Moment hierarchy for the spin-1/2 Heisenberg model on a five-coordinated hexagonal net, J = (1, 0.4, 0.3)

Spins 1/2 sit on an infinite five-coordinated hexagonal net. Its 3D cell has six sites (A1 to A6), and A2(−1,−2,0) is A2 shifted by (−1,−2,0) cells. Each cell's 15 bonds form three symmetry classes:
class 1, J₁ = 1: A1–A2, A1–A2(−1,−2,0), A3–A4, A3–A4(−1,1,0), A5–A6, A5–A6(2,1,0) (making chains)
class 2, J₂ = 0.4: A1–A1(1,1,0), A2–A2(0,1,0), A3–A3(0,1,0), A4–A4(1,0,0), A5–A5(1,0,0), A6–A6(1,1,0) (making chains)
class 3, J₃ = 0.3: A1–A6(0,0,−1), A2–A3, A4–A5 (making dimers)
H = Σ J Sᵢ·Sⱼ counts each bond once, with ħ = 1. Bound the ground-state energy per site, e.

Bounds and proved ranges are rounded outwards (lower ends down, upper ends up), and a tiny safety margin can shift even round values. Gaps and percentages come from the printed numbers.

Let c₁, c₂, c₃ be the means of ⟨S·S⟩ over each class. Then e = c₁ + 0.4 c₂ + 0.15 c₃. Squares give a first bound. Their four-spin terms cancel by S×S = iS, and an unbonded pair is given its extreme S·S.
Let S be A1's spin, and L₁ the sum over A2, A2(−1,−2,0), L₂ the sum over A1(1,1,0), A1(−1,−1,0) and L₃ the spin of A6(0,0,−1). For U = −2.3 S − 0.5 L₁ − 0.17 L₂ − 0.12 L₃ + iS×(L₁ + 0.34 L₂ + 0.25 L₃) and V = 1.15 + S·(L₁ + 0.34 L₂ + 0.25 L₃),
  0 ≤ U†·U + V² = 5.29 + 7.2 S·L₁ + 2.8968 S·L₂ + 2.1545 S·L₃ + L₁² + 0.68 L₁·L₂ + 0.495 L₁·L₃ + 0.1156 L₂² + 0.1683 L₂·L₃ + 0.061275 L₃².
On average S·L₁ = 2c₁, S·L₂ = 2c₂, S·L₃ = c₃, L₁² ≤ 2, L₁·L₂ ≤ 1, L₁·L₃ ≤ 0.5, L₂² ≤ 2, L₂·L₃ ≤ 0.5 and L₃² = 0.75, so 14.4 c₁ + 5.7936 c₂ + 2.1545 c₃ ≥ −1372609/160000.
Multiplying by 5/72 gives e ≥ −0.59576 + R, with the remainder R = −0.00234 c₂ + 0.00039 c₃ (rounded away from zero). Since c₂ ≤ 1/4 and c₃ ≥ −3/4, R ≥ −0.00088. So e ≥ −0.5967.

Any state bounds e from above. These repeat a unit along the given cell vectors, perhaps with commuting or disjoint gates on top, so that interval arithmetic can evaluate them on the infinite lattice.
optimized unit | repeated by | e ≤
24 unentangled spins | (2,0,0) (0,2,0) (0,0,1) | −0.3555
24 spins with 60 commuting gates exp(−iθSᶻSᶻ), one a bond, in local axes | (2,0,0) (0,2,0) (0,0,1) | −0.4771
one 16-site and one 8-site cluster | (2,0,0) (1,0,−1) (0,2,0) | −0.4563
one 16-site and one 8-site cluster joined by six 4-site gates | (2,0,0) (0,2,0) (0,0,1) | −0.4880

The matrix ⟨P†Q⟩ over any list of operators is positive semidefinite in every state. A ground state averaged over symmetries keeps its energy, so entries can be equated under translations and 12 point operations, and many vanish or coincide by spin symmetries and time reversal. Optimizing over the remaining entries, or moments, is a semidefinite program, whose dual certificate is verified in interval arithmetic. The list is centred on A1, with 1 included, and reach is the sum of an operator's sites' distances from the centre, in bonds. For example, with A1, A2, A1(1,1,0) as sites 0 to 2, the matrix's real part, summed over components, includes
P \ Q | S₀ | S₁ | S₂ | iS₀×S₁ | iS₀×S₂
S₀ | 3/4 | c₁ | c₂ | −c₁ | −c₂
S₁ | c₁ | 3/4 | ⟨S₁·S₂⟩ | c₁ | 0
S₂ | c₂ | ⟨S₁·S₂⟩ | 3/4 | 0 | c₂
iS₀×S₁ | −c₁ | c₁ | 0 | 3/8 − (1/2)c₁ | (1/2)⟨S₁·S₂⟩
iS₀×S₂ | −c₂ | 0 | c₂ | (1/2)⟨S₁·S₂⟩ | 3/8 − (1/2)c₂

rung | operators added (how many) | moments | e ≥ | relative gap to −0.4880 | uncertified c₁, c₂, c₃ | seconds
1 | Sᵢ to reach 1 (6) | 9 | −1.1626 | 138% | −0.75, −0.75, −0.75 | <0.1
2 | Sᵢ to reach 3 (64) | 186 | −1.0666 | 119% | −0.73, −0.75, −0.22 | <0.1
3 | Sᵢ·Sⱼ on bonds to reach 3 (25) | 275 | −0.7199 | 48% | −0.53, −0.38, −0.27 | <0.1
4 | Sᵢ×Sⱼ on bonds to reach 3 (25) | 447 | −0.5395 | 11% | −0.44, −0.21, −0.11 | 0.1
5 | rank-2 SᵢSⱼ on bonds to reach 3 (25) | 447 | −0.5395 | 11% | −0.44, −0.21, −0.11 | 0.2
6 | products of spins two steps apart to reach 2 (78) | 1072 | −0.5330 | 9.2% | −0.44, −0.20, −0.11 | 0.8
7 | three-spin products to reach 2 (40) | 1372 | −0.5318 | 9.0% | −0.43, −0.21, −0.12 | 1
8 | Sᵢ×Sⱼ on bonds to reach 5 (85); three-spin products to reach 4 (136) | 4456 | −0.5245 | 7.5% | −0.42, −0.21, −0.11 | 31
Rank 2 is the symmetric traceless part of the tensor product, and pairs two steps apart get all three products. Three-spin products live on connected triples, as Sᵢ(Sⱼ·Sₖ) and Sᵢ·(Sⱼ×Sₖ). The levels of a two-arm star require 2c₁ ≥ −1, but rungs 1, 2 and 3 have −1.50, −1.46 and −1.06. Rung 4 has −0.88.

Starting from rung 7's −0.5318, each group of operators is either dropped or extended by one shell, and the extensions' gains were used to choose rung 8:
operators | e ≥ if dropped | next reach (how many) | moments | e ≥ if extended
Sᵢ | −0.5599 | 4 (164) | 3124 | −0.5283
Sᵢ·Sⱼ on bonds | −0.5319 | 5 (85) | 2224 | −0.5314
Sᵢ×Sⱼ on bonds | −0.5464 | 5 (85) | 3076 | −0.5268
rank-2 SᵢSⱼ on bonds | −0.5318 | not run | – | –
products of spins two steps apart | −0.5379 | not run | – | –
three-spin products | −0.5330 | 3 (120) | 2188 | −0.5288
Dropping Sᵢ costs most, 0.0281 or 64% of that rung's gap. Of the extensions that were run, that of Sᵢ×Sⱼ on bonds gains most, 0.005 or 11% of that rung's gap. Adding Sᵢ·Sⱼ on bonds gained 0.3467 at first, but only 0.0001 of that is lost by dropping them now.

Rung 8 raises the −0.5967 worked out above to −0.5245, with a separate certificate that isn't printed. So −0.5245 ≤ e ≤ −0.4880, which is 0.1325 to 0.1690 below the unentangled state's −0.3555. Minimizing and maximizing a mean under rung 7 and e ≤ −0.4880 bounds it too.
symmetry-averaged mean | rung 8, uncertified | best trial state | proved range
c₁ | −0.422 | −0.404 | −0.467 to −0.319
c₂ | −0.214 | −0.200 | −0.361 to −0.006
c₃ | −0.112 | −0.027 | −0.385 to 0.132
S·S on A1–A2(0,−1,0) (2 steps) | 0.167 | not run | −0.025 to 0.243
S·S on A1–A6(1,1,−1) (2 steps) | 0.070 | not run | −0.162 to 0.199
S·S on A1–A1(0,1,0) (3 steps) | −0.154 | not run | −0.324 to 0.077
S·S on A1–A2(1,0,0) (3 steps) | −0.130 | not run | not run
S·S on A1–A1(1,0,0) (4 steps) | 0.129 | not run | not run

At other values of J₃, rung 7 and a state with commuting gates, its repeating unit and angles chosen afresh for each row, give these bounds, beside the rung's uncertified means:
J₃ | e ≥ | e ≤ | relative gap | c₁ | c₂ | c₃ | S·S on A1–A2(0,−1,0)
−0.3 | −0.5301 | −0.4768 | 11% | −0.43 | −0.21 | 0.09 | 0.16
−0.1 | −0.5237 | −0.4746 | 10% | −0.44 | −0.21 | 0.04 | 0.17
0.1 | −0.5238 | −0.4746 | 10% | −0.44 | −0.21 | −0.04 | 0.17
0.5 | −0.5480 | −0.4825 | 14% | −0.42 | −0.18 | −0.21 | 0.14
0.7 | −0.5729 | −0.5119 | 12% | −0.41 | −0.17 | −0.29 | 0.13
1.1 | −0.6420 | −0.5761 | 11% | −0.36 | −0.15 | −0.40 | 0.11